Ground-state phase diagram of the Ising model on the honeycomb lattice

The infinite honeycomb lattice consists of the integer points (x, y) with x − y not divisible by 3, with metric R² = x² + xy + y². Each site has a spin σ = ±1, and H = Σ J σᵢσⱼ + Σ Y σᵢσⱼσₖσₗ, counting each pair once, with couplings labelled by symmetry class. Y acts on every image of the centred triangle (1,−1), (1,0), (2,0), (0,1) (1 per site).

class | R² | example | pairs per site
1 | 1 | (1,0) to (0,1) | 3/2
2 | 3 | (2,0) to (0,1) | 3

Bound the ground-state energy per site, E₀, for all real J₁, J₂ and Y.

With spatial averages C = ⟨σᵢσⱼ⟩ and U = ⟨σᵢσⱼσₖσₗ⟩, the energy per site is E = (3/2)J₁C₁ + 3J₂C₂ + YU. An inequality that holds in every state of a small cluster can be averaged over all the cluster's symmetry images. That makes it a linear constraint on these moments in any configuration, periodic or not. Below, a, b, c, … are the values on a cluster's sites, in order, and brackets give the classes of their pairs.

On the centred triangle a (1,−1), b (1,0), c (2,0), d (0,1), add these lines, whose means follow the arrows:
  −(ab + bc + bd) → −3C₁
  −(ac + ad + cd) → −3C₂
  3abcd → 3U
Over 2⁴ states the least sum is −3, so L₁ = 1 − C₁ − C₂ + U ≥ 0.
On the sites of L₁, add:
  ab + bc + bd → 3C₁
  −(ac + ad + cd) → −3C₂
  −3abcd → −3U
Over 2⁴ states the least sum is −3, so L₂ = 1 + C₁ − C₂ − U ≥ 0.
On the centred triangle a (1,−1), b (1,0), c (2,0), d (0,1) [ab, bc, bd in class 1; ac, ad, cd in 2; abcd in U], ⟨(1−a)(1+b)(1−c)(1−d) + (1+a)(1−b)(1+c)(1+d)⟩ = 2 − 6C₁ + 6C₂ − 2U, so L₃ = 1 − 3C₁ + 3C₂ − U ≥ 0.
On the sites of L₃, ⟨(1−a)(1−b)(1−c)(1−d) + (1+a)(1+b)(1+c)(1+d)⟩ = 2 + 6C₁ + 6C₂ + 2U, so L₄ = 1 + 3C₁ + 3C₂ + U ≥ 0.

These enclose a polytope with 4 vertices. As E is linear, its least value at a vertex bounds E₀ from below.

vertex | k with Lₖ = 0 | C₁ | C₂ | U | E
I | 1, 2, 3 | 1 | 1 | 1 | (3J₁ + 6J₂ + 2Y)/2
II | 1, 2, 4 | −1 | 1 | −1 | (6J₂ − 3J₁ − 2Y)/2
III | 1, 3, 4 | 1/3 | −1/3 | −1 | (J₁ − 2J₂ − 2Y)/2
IV | 2, 3, 4 | −1/3 | −1/3 | 1 | (2Y − J₁ − 2J₂)/2

Periodic structures realize these:
I: σ = +1 everywhere.
II: σ = −1 only where x − y ≡ 1 mod 3 (2-site cell).
III: σ = −1 only where x − y ≡ 1, 2 mod 6 (4-site cell).
IV: σ = −1 only where x + y ≡ 0 mod 2 (4-site cell).

As all 4 are realized, the bound is always exact. A realized vertex is a ground state wherever no adjacent vertex (in brackets) is lower:
I: 3J₁ + 2Y ≤ 0 (II), J₁ + 4J₂ + 2Y ≤ 0 (III), J₁ + 2J₂ ≤ 0 (IV).
II: 3J₁ + 2Y ≥ 0 (I), J₁ ≥ 2J₂ (III), J₁ + 2Y ≥ 4J₂ (IV).
III: J₁ + 4J₂ + 2Y ≥ 0 (I), 2J₂ ≥ J₁ (II), 2Y ≥ J₁ (IV).
IV: J₁ + 2J₂ ≥ 0 (I), 4J₂ ≥ J₁ + 2Y (II), J₁ ≥ 2Y (III).

The last table starts from the box in which each moment has its own range, and admits the Lₖ by cluster size. It counts the region's vertices and those that a structure realizes. The searches whose results were kept took 0.04 s, with candidate clusters and inequalities already listed.

inequalities | vertices | realized | relative volume
none | 8 | 2 | 6.75
up to 4 sites | 4 | 4 | 1.00